The order of the low levels of Li₂H₂⁶⁺ (pair of crossed bonds 3R/2 apart, R = 1.25 bohr)

Two electrons move in the continuum around fixed nuclei: the bonds Li(1)–Li(2) and H(1)–H(2) have length R and are perpendicular to each other and to the line between their midpoints, which are 3R/2 apart, where R = 1.25. In atomic units Ĥ = h₁ + h₂ + 1/r₁₂, with h = −∇²/2 − 3/r_Li(1) − 3/r_Li(2) − 1/r_H(1) − 1/r_H(2). Energies omit the nuclear repulsion, 1/1.25 + 9/1.25 + 4·3/2.073 ≈ 13.789. The point group is C2v, with Li(1) at (0.63, 0, −0.47), Li(2) at (−0.63, 0, −0.47), H(1) at (0, 0.63, 1.41) and H(2) at (0, −0.63, 1.41). Levels are numbered 1¹A₁, 2¹A₁, … in each sector. How much of their order can be proved?

Bounds are rounded outwards (lower ones down, upper ones up). Gaps come from the printed numbers.

The states of h below −1.52 are counted by the eigenvalues above 1 of its Birman–Schwinger kernel. Expanding that in 2024 Sturmians, with a bound on the rest, shows that eigenvalue number 29 is at most 0.974, so there are only 28: 12×a₁ + 7×b₁ + 6×b₂ + 3×a₂. Gaussian orbitals |i⟩ approximate those, and 2×b₂ + 4×a₁ + 2×b₁ + a₂ more allow for correlation. Bounds on their residuals prove h ≥ Σ eᵢ|i⟩⟨i| − 1.52(1 − P), where P projects on all 37. These are the main ones used below, with their radius about the centre of charge, their mean inverse distance from each kind of centre (which shows where they sit) and their e:

orbital | √⟨r²⟩ | ⟨1/r_Li(1)⟩ | ⟨1/r_H(1)⟩ | e
1a₁ | 0.872 | 1.89 | 0.50 | −8.367
1b₁ | 0.966 | 2.04 | 0.48 | −7.252
2a₁ | 1.29 | 0.77 | 0.93 | −4.674
1b₂ | 1.31 | 0.88 | 0.53 | −4.223
3a₁ | 1.7 | 0.79 | 0.61 | −3.678
4a₁ | 1.5 | 0.94 | 0.46 | −3.444
2b₁ | 1.7 | 0.71 | 0.61 | −3.272
5a₁ | 1.8 | 0.73 | 0.71 | −3.141
2b₂ | 1.8 | 0.57 | 0.86 | −3.077

Without repulsion a configuration has its bare energy, the sum of its e. A state with an electron outside P is only known to lie above −8.367 − 1.52 = −9.887, a ceiling on every bound from these orbitals. Bazley's projection restores part of the repulsion: by Cauchy–Schwarz, 1/r₁₂ is at least the operator that is (Q r₁₂ Q)⁻¹ on a set Q of configurations and 0 elsewhere, so that replacement lowers every level. Here Q holds all 1369 products, and the true Ĥ in the same space gives upper bounds (52 s). Each gap is relative to the level's distance below the one-electron ion at −8.365.

level | leading configuration (uncertified) | its bare energy | lower | upper | gap
1¹A₁ | (1a₁)² 94% | −8.367 − 8.367 = −16.734 | −15.533 | −15.477 | 0.79%
1³B₁ | 1a₁ 1b₁ over 99% | −8.367 − 7.252 = −15.619 | −14.815 | −14.801 | 0.22%
1¹B₁ | 1a₁ 1b₁ 97% | −8.367 − 7.252 = −15.619 | −13.980 | −13.804 | 3.2%
2¹A₁ | (1b₁)² 91% | −7.252 − 7.252 = −14.504 | −13.223 | −13.093 | 2.7%
1³A₁ | 1a₁ 2a₁ 97% | −8.367 − 4.674 = −13.041 | −12.379 | −12.365 | 0.35%
3¹A₁ | 1a₁ 2a₁ 93% | −8.367 − 4.674 = −13.041 | −12.311 | −12.279 | 0.82%
1³B₂ | 1a₁ 1b₂ 98% | −8.367 − 4.223 = −12.590 | −11.840 | −11.821 | 0.55%
1¹B₂ | 1a₁ 1b₂ 95% | −8.367 − 4.223 = −12.590 | −11.747 | −11.706 | 1.2%
2³A₁ | 1a₁ 3a₁ 96% | −8.367 − 3.678 = −12.045 | −11.378 | −11.359 | 0.63%
4¹A₁ | 1a₁ 3a₁ 93% | −8.367 − 3.678 = −12.045 | −11.299 | −11.254 | 1.6%
2¹B₁ | 1b₁ 2a₁ 81% | −7.252 − 4.674 = −11.926 | −11.284 | −11.270 | 0.48%
2³B₁ | 1b₁ 2a₁ 92% | −7.252 − 4.674 = −11.926 | −11.283 | −11.270 | 0.45%
3³A₁ | 1a₁ 4a₁ 84% | −8.367 − 3.444 = −11.811 | −11.109 | −11.081 | 1.0%
3³B₁ | 1a₁ 2b₁ 91% | −8.367 − 3.272 = −11.639 | −11.043 | −11.024 | 0.71%
5¹A₁ | 1a₁ 4a₁ 64% | −8.367 − 3.444 = −11.811 | −11.029 | −10.977 | 2.0%
3¹B₁ | 1a₁ 2b₁ 78% | −8.367 − 3.272 = −11.639 | −10.986 | −10.942 | 1.7%
2³B₂ | 1a₁ 2b₂ 97% | −8.367 − 3.077 = −11.444 | −10.912 | −10.891 | 0.83%
4³A₁ | 1a₁ 5a₁ 85% | −8.367 − 3.141 = −11.508 | −10.903 | −10.872 | 1.2%
2¹B₂ | 1a₁ 2b₂ 95% | −8.367 − 3.077 = −11.444 | −10.894 | −10.864 | 1.2%

The same calculation puts every other level at −10.848 or above, so exactly 10·1 + 9·3 = 37 states lie lower, counting each level's spin and spatial degeneracy. The proved order is 1¹A₁ < 1³B₁ < 1¹B₁ < 2¹A₁ < 1³A₁ < 3¹A₁ < 1³B₂ < 1¹B₂ < 2³A₁ < {4¹A₁, 2¹B₁, 2³B₁} < 3³A₁ < {3³B₁, 5¹A₁, 3¹B₁} < {2³B₂, 4³A₁, 2¹B₂}, with chains of overlapping enclosures in braces. Within braces, 3³B₁ lies below 3¹B₁.

Separate Temple–Lehmann bounds with correlated Gaussians narrow 1¹A₁ to [−15.481606, −15.481498], 1³B₁ to [−14.8025077, −14.8024789], 1¹B₁ to [−13.820326, −13.820216], 2¹A₁ to [−13.1058, −13.1044] and 3¹A₁ to [−12.2861, −12.2828].

Where one configuration makes up at least half of both a triplet and a singlet of the same symmetry, the best of these enclosures test Hund's rule. The means are those of the pure configuration in each spin:

configuration | levels | ⟨r₁₂⟩ | ⟨1/r₁₂⟩ | singlet − triplet | lower level
1a₁ 1b₁ | 1³B₁, 1¹B₁ | 1.34, 0.701 | 0.826, 1.94 | [0.9821529, 0.9822917] | triplet
1a₁ 2a₁ | 1³A₁, 3¹A₁ | 1.64, 1.55 | 0.706, 0.824 | [0.0789, 0.0962] | triplet
1a₁ 1b₂ | 1³B₂, 1¹B₂ | 1.46, 1.32 | 0.800, 0.965 | [0.074, 0.134] | triplet
1a₁ 3a₁ | 2³A₁, 4¹A₁ | 1.71, 1.64 | 0.700, 0.824 | [0.060, 0.124] | triplet
1b₁ 2a₁ | 2³B₁, 2¹B₁ | 1.66, 1.64 | 0.701, 0.763 | [−0.014, 0.013] | undecided
1a₁ 4a₁ | 3³A₁, 5¹A₁ | 1.53, 1.48 | 0.798, 0.986 | [0.052, 0.132] | triplet
1a₁ 2b₁ | 3³B₁, 3¹B₁ | 1.88, 1.86 | 0.630, 0.695 | [0.038, 0.101] | triplet
1a₁ 2b₂ | 2³B₂, 2¹B₂ | 2.05, 2.03 | 0.561, 0.589 | [−0.003, 0.048] | undecided